Bounds on the addition energy of an 11-site piece of the triangular lattice in the extended Hubbard model

The sites, with one orbital each, lie on a triangular grid:

 1   2
   3   4   5   6
 7   8       9
  10  11

The 17 nearest-neighbour bonds are 1–2–3–4–5–6, 7–8, 10–11, 1–3, 2–4, 3–7, 3–8, 4–8, 5–9, 6–9, 7–10, 8–10 and 8–11. The Hamiltonian is H = −t Σ hᵢⱼ + U Σ nᵢ↑nᵢ↓ + V Σ (nᵢ − 1)(nⱼ − 1), where hᵢⱼ = Σσ (c†ᵢσ cⱼσ + h.c.) hops along a bond. Here t = 1, U = 2 and V = 0.5 on the bonds, so energies are in units of t.

E(N) is the lowest energy of this finite lattice model with N electrons and any spin. We bound Δ = E(13) + E(11) − 2E(12).

Bounds are rounded outwards (lower ones down, upper ones up). Differences and percentages come from the printed numbers.

The one-electron levels are −3.5983, −2.1779, −1.8760, −0.3380, −0.1885, 0.7516, 1 (twice), 1.4365, 1.8386 and 2.1519, so 12 free electrons close a shell below a gap of 0.2484. The interaction alone is least for occupations such as 11111111111, 21111111111 and 21121111111, with 11, 12 and 13 electrons.

energy | N = 11 | N = 12 | N = 13 | second difference
free electrons | −15.6058 | −14.8542 | −13.8542 | 0.2484
least interaction energy | 0 | 2 | 4 | 0
best determinant found (upper bounds) | −11.135 | −9.360 | −7.218 | 0.367
Lanczos vector (upper bounds) | −11.561 | −9.711 | −7.552 | 0.309

The Lanczos vectors have spins 1/2, 1 and 1/2. To prove Δ > 0, lower bounds on E(11) and E(13) must add up to more than 2×(−9.711) = −19.422. For each N we minimize ⟨H⟩ over moments for which ⟨A†B⟩ is a positive semidefinite matrix and ⟨A†(Σnᵢ − N)⟩ = 0, averaging over the symmetry (6↔9), and verify the dual solution in interval arithmetic. For N = 11 and 13 every multiplet has a member with total Sᶻ = ½, so that is fixed too. Rung 0 draws A and B from 1, cᵢσ, nᵢ, nᵢ↑nᵢ↓, cᵢ↑cᵢ↓ and the spins Sᵢ, and each later rung adds a family, all together with adjoints, spin-rotated images and i ↔ j.

rung | added | most moments | seconds | E(11) ≥ | E(12) ≥ | E(13) ≥ | Δ ≥ | Δ ≤
0 | – | 625 | 0.4 | −15.234 | −13.000 | −10.272 | −6.084 | 6.887
1 | nᵢ↓cᵢ↑ on the 11 sites | 899 | 0.7 | −13.061 | −11.411 | −9.121 | −2.760 | 3.709
2 | c†ᵢσ cⱼσ′ and cᵢσ cⱼσ′ on the 17 bonds | 3569 | 28 | −12.067 | −10.352 | −8.148 | −0.793 | 1.591

No rung decides the sign of Δ, which the trial states put at 0.309. The last brackets on the three energies are 0.506, 0.641 and 0.596 wide, which makes that on Δ 2.384 wide, or 772% of the trial states' |Δ|.

Rung 1 gives these bounds when it is told less about the sector.

rung 1 with | E(11) ≥ | E(12) ≥ | E(13) ≥ | Δ ≥ | Δ ≤
no condition on Sᶻ | −13.215 | −11.411 | −9.174 | −2.967 | 3.709
only ⟨Σnᵢ⟩ = N | −13.246 | −11.444 | −9.208 | −3.032 | 3.775

These are some of the last rung's uncertified moments, with the symmetry-averaged trial states' in brackets.

moment | N = 11 | N = 12 | N = 13
⟨n₁⟩ | 1.074 (1.049) | 1.152 (1.139) | 1.255 (1.197)
⟨n₂⟩ | 0.933 (0.890) | 1.043 (0.975) | 1.183 (1.147)
⟨n₃⟩ | 0.898 (0.901) | 0.944 (0.911) | 0.989 (1.032)
⟨n₄⟩ | 1.138 (1.163) | 1.180 (1.248) | 1.213 (1.225)
⟨n₅⟩ | 0.956 (0.997) | 1.001 (0.871) | 1.104 (1.001)
⟨n₆⟩ | 0.934 (0.862) | 1.112 (1.219) | 1.256 (1.273)
⟨n₇⟩ | 1.153 (1.198) | 1.225 (1.233) | 1.284 (1.307)
Σ⟨nᵢ↑nᵢ↓⟩ | 1.937 (2.244) | 2.352 (2.719) | 2.973 (3.265)

Around other electron numbers, rung 2 gives:

N | E(N) ≥ | E(N) ≤ | Δ ≥ | trial Δ | Δ ≤
8 | −14.353 | −13.896 | – | – | –
9 | −14.106 | −13.704 | −0.494 | 0.371 | 1.175
10 | −13.549 | −13.141 | 0.109 | 1.017 | 1.833
11 | −12.067 | −11.561 | −0.779 | 0.270 | 1.282
12 | −10.352 | −9.711 | −0.793 | 0.309 | 1.591
13 | −8.148 | −7.552 | −0.777 | 0.309 | 1.501
14 | −5.529 | −5.084 | −0.333 | 0.647 | 1.537
15 | −2.353 | −1.969 | −0.455 | 0.351 | 1.119
16 | 1.136 | 1.497 | – | – | –